Weighted clusters for the transverse-field Ising model on a modulated face-centred cubic lattice, J = (0.8, −1, 0.4), h = 3

Spins 1/2 with Pauli matrices X, Y, Z sit on an infinite face-centred cubic lattice with a periodic pattern of couplings. Its 3D cell has two sites (A, B), and A(1,0,0) is A shifted by (1,0,0) cells. Each cell's twelve bonds form three symmetry classes:
class 1, J₁ = 0.8: A–A(1,0,0), A–A(0,1,0) (making sheets)
class 2, J₂ = −1: A–B, A–B(1,0,0), A–B(0,−1,0), A–B(0,0,−1), A–B(1,−1,0), A–B(1,0,−1), A–B(0,−1,−1), A–B(1,−1,−1) (making a connected net)
class 3, J₃ = 0.4: B–B(1,0,0), B–B(0,1,0) (making sheets)
H = Σ J ZᵢZⱼ − h Σ Xᵢ counts each bond once, with h = 3. Bound the ground-state energy per site, e.

Bounds are rounded outwards (lower ones down, upper ones up), and a tiny safety margin can shift even round values. Gaps and percentages come from the printed numbers.

Let z₁, z₂, z₃ be the means of ⟨ZZ⟩ over each class and x(A), x(B) those of ⟨X⟩ over each letter's sites. Then e = 0.8 z₁ − 4z₂ + 0.4 z₃ − 1.5 x(A) − 1.5 x(B). A site's X term anticommutes with its half of its bonds, of norm 5.6 at an A site and 4.8 at a B site. Their squares add, so e ≥ −(1/2)√(3² + 5.6²) − (1/2)√(3² + 4.8²) ≥ −6.0067.

Any state bounds e from above. These repeat a unit along the given cell vectors, perhaps with commuting or disjoint gates on top, so that interval arithmetic can evaluate them on the infinite lattice.
optimized unit | repeated by | e ≤
two unentangled spins | (1,0,0) (0,1,0) (0,0,1) | −3.6111
two spins with 12 commuting gates exp(−iθSᶻSᶻ), one a bond, in local axes | (1,0,0) (0,1,0) (0,0,1) | −3.6318
one 16-site cluster | (2,0,−1) (1,1,1) (0,2,−1) | −3.6212
one 16-site cluster joined by four 4-site gates | (2,−1,1) (1,2,0) (1,−1,−1) | −3.6265

For Anderson's cluster bound, spread one cell's total couplings, 1.6 for z₁, −8 for z₂, 0.8 for z₃, −3 for x(A) and −3 for x(B), over the matching terms in a cluster, to make an operator W. Averaged over its symmetry copies, ⟨W⟩ = 2e in the ground state, so e ≥ λ/2 for its lowest eigenvalue λ. The weights can be tuned, and other terms added with weights that cancel over equivalent places, since neither changes that average. These are five of 38 clusters tried with tuned weights, each the best trade-off of bound and simplicity in its size range, except III, picked as a weaker contrast:
I, a triangle with three of its 22 neighbours: A, B, A(0,1,0), B(1,0,0), A(−1,0,0), A(−1,1,0)
II, a triangle with five of its 22 neighbours: A, B, A(0,1,0), B(1,0,0), B(0,0,−1), B(1,0,−1), A(−1,0,0), A(−1,1,0)
III, a class-1 bond with six of its 18 neighbours: A, A(1,0,0), A(−1,0,0), A(2,0,0), B(1,0,0), B(1,−1,0), B(1,0,−1), B(1,−1,−1)
IV, A with ten of its twelve neighbours: A, A(0,1,0), A(0,−1,0), B, B(0,−1,0), B(0,0,−1), B(0,−1,−1), B(1,0,0), B(1,−1,0), B(1,0,−1), B(1,−1,−1)
V, A with its twelve neighbours: A, A(1,0,0), A(−1,0,0), A(0,1,0), A(0,−1,0), B, B(1,0,0), B(0,−1,0), B(0,0,−1), B(1,−1,0), B(1,0,−1), B(0,−1,−1), B(1,−1,−1)

The table has certified lower bounds on e, with the number of free weights in brackets. The gap is from a row's best bound to the best trial state's energy, relative to that energy's magnitude, 3.6318.
cluster | sites | bonds by class | equal weights | tuned weights | added pair terms | added three-site terms | gap | seconds
I | 6 | 4+6+1 | −3.9277 | −3.7706 (6) | −3.7700 (14) | −3.7700 (44) | 3.8% | 0.3
II | 8 | 4+12+2 | −3.8458 | −3.7092 (6) | −3.7062 (17) | −3.7062 (66) | 2.0% | 1
III | 8 | 3+8+2 | −4.6803 | −3.7729 (2) | −3.7339 (4) | −3.7329 (6) | 2.8% | 0.9
IV | 11 | 2+16+8 | −3.7534 | −3.6778 (3) | −3.6681 (10) | −3.6677 (55) | 0.99% | 7
V | 13 | 4+24+8 | −3.6936 | −3.6582 (2) | −3.6582 (4) | not run | 0.73% | 4
On V, tuned weights close 57% of the gap from −3.6936 and added pair terms none.

Number the sites of IV from 1 to 11. Each row's terms share its weight evenly.
for | terms | equal weight | mean in a ground state of that W | tuned weight
z₁ | 1–2, 1–3 | 1.6 | 0.361 | 1.6
z₂ | 1–4, 1–5, 1–6, 1–7, 1–8, 1–9, 1–10, 1–11 | −4 | 0.590 | −6.17
z₂ | 2–4, 2–6, 2–8, 2–10, 3–5, 3–7, 3–9, 3–11 | −4 | 0.487 | −1.83
z₃ | 4–5, 6–7, 8–9, 10–11 | 0.4 | 0.432 | 0.2
z₃ | 4–8, 5–9, 6–10, 7–11 | 0.4 | 0.519 | 0.6
x(A) | 1 | −1 | 0.535 | −2.97
x(A) | 2, 3 | −2 | 0.774 | −0.03
x(B) | 4, 5, 6, 7, 8, 9, 10, 11 | −3 | 0.692 | −3
Equal weights let z₂ be 0.487 on 2–4 but 0.590 on the equivalent 1–4. Tuning gives these two terms the weights −0.23 and −0.77, and both means become 0.578 in a mixture of the tuned W's lowest states. With these rounded weights, interval Cholesky factorization proves W ≥ −7.3556, so e ≥ −3.6778.

That optimum still tells apart operators that the lattice makes equivalent. Added terms equalize the set below, the best of up to four tried, using one of the seven further free weights.
added terms | mean beforehand | weight
Y₁Y₄, Y₁Y₅, Y₁Y₆, Y₁Y₇, Y₁Y₈, Y₁Y₉, Y₁Y₁₀, Y₁Y₁₁ | −0.084 | 0.4
Y₂Y₄, Y₂Y₆, Y₂Y₈, Y₂Y₁₀, Y₃Y₅, Y₃Y₇, Y₃Y₉, Y₃Y₁₁ | −0.164 | −0.4
The eight earlier weights are now 1.6, −6, −2, 0.3, 0.5, −2.8, −0.2, −3. With this rounding, W ≥ −7.3417, so e ≥ −3.6709, a gain of 0.0069. The table's −3.6681 comes from a separate certificate, with all ten free weights tuned to seven decimals.

The best lower bound is the table's entry for V with tuned weights, whose certificate isn't printed. So −3.6582 ≤ e ≤ −3.6318, which is 0.0207 to 0.0471 below the unentangled state's −3.6111.
uncertified mean | optimum of cluster V | best trial state | difference × coefficient in e
z₁ | 0.5313 | 0.6261 | 0.0758
z₂ | 0.6212 | 0.6817 | −0.2420
z₃ | 0.6257 | 0.7113 | 0.0342
x(A) | 0.6338 | 0.5980 | 0.0537
x(B) | 0.5986 | 0.5291 | 0.1043
The last column adds up to 0.0260, which differs from cluster V's gap of 0.0264 owing to rounding.

Retuning cluster IV, without added terms, at other values of h gives these bounds, beside some of its uncertified means:
h | e ≥ | x(A) | x(B)
0 | −2.8001 | 0.00 | 0.00
1 | −2.8917 | 0.21 | 0.16
2 | −3.1728 | 0.42 | 0.35
4 | −4.4568 | 0.84 | 0.90
5 | −5.3588 | 0.90 | 0.95
7 | −7.2574 | 0.95 | 0.98
Used as a trial state at another h, the original ground state has energy e + (−0.5 x(A) − 0.5 x(B))(h − 3), which can't be below that row's bound. Since e ≤ −3.6318, h = 4 gives 0.5 x(A) + 0.5 x(B) ≤ (−4.4568 + 3.6318)/(−1) ≤ 0.825 and h = 2 gives 0.5 x(A) + 0.5 x(B) ≥ (−3.1728 + 3.6318)/1 ≥ 0.459.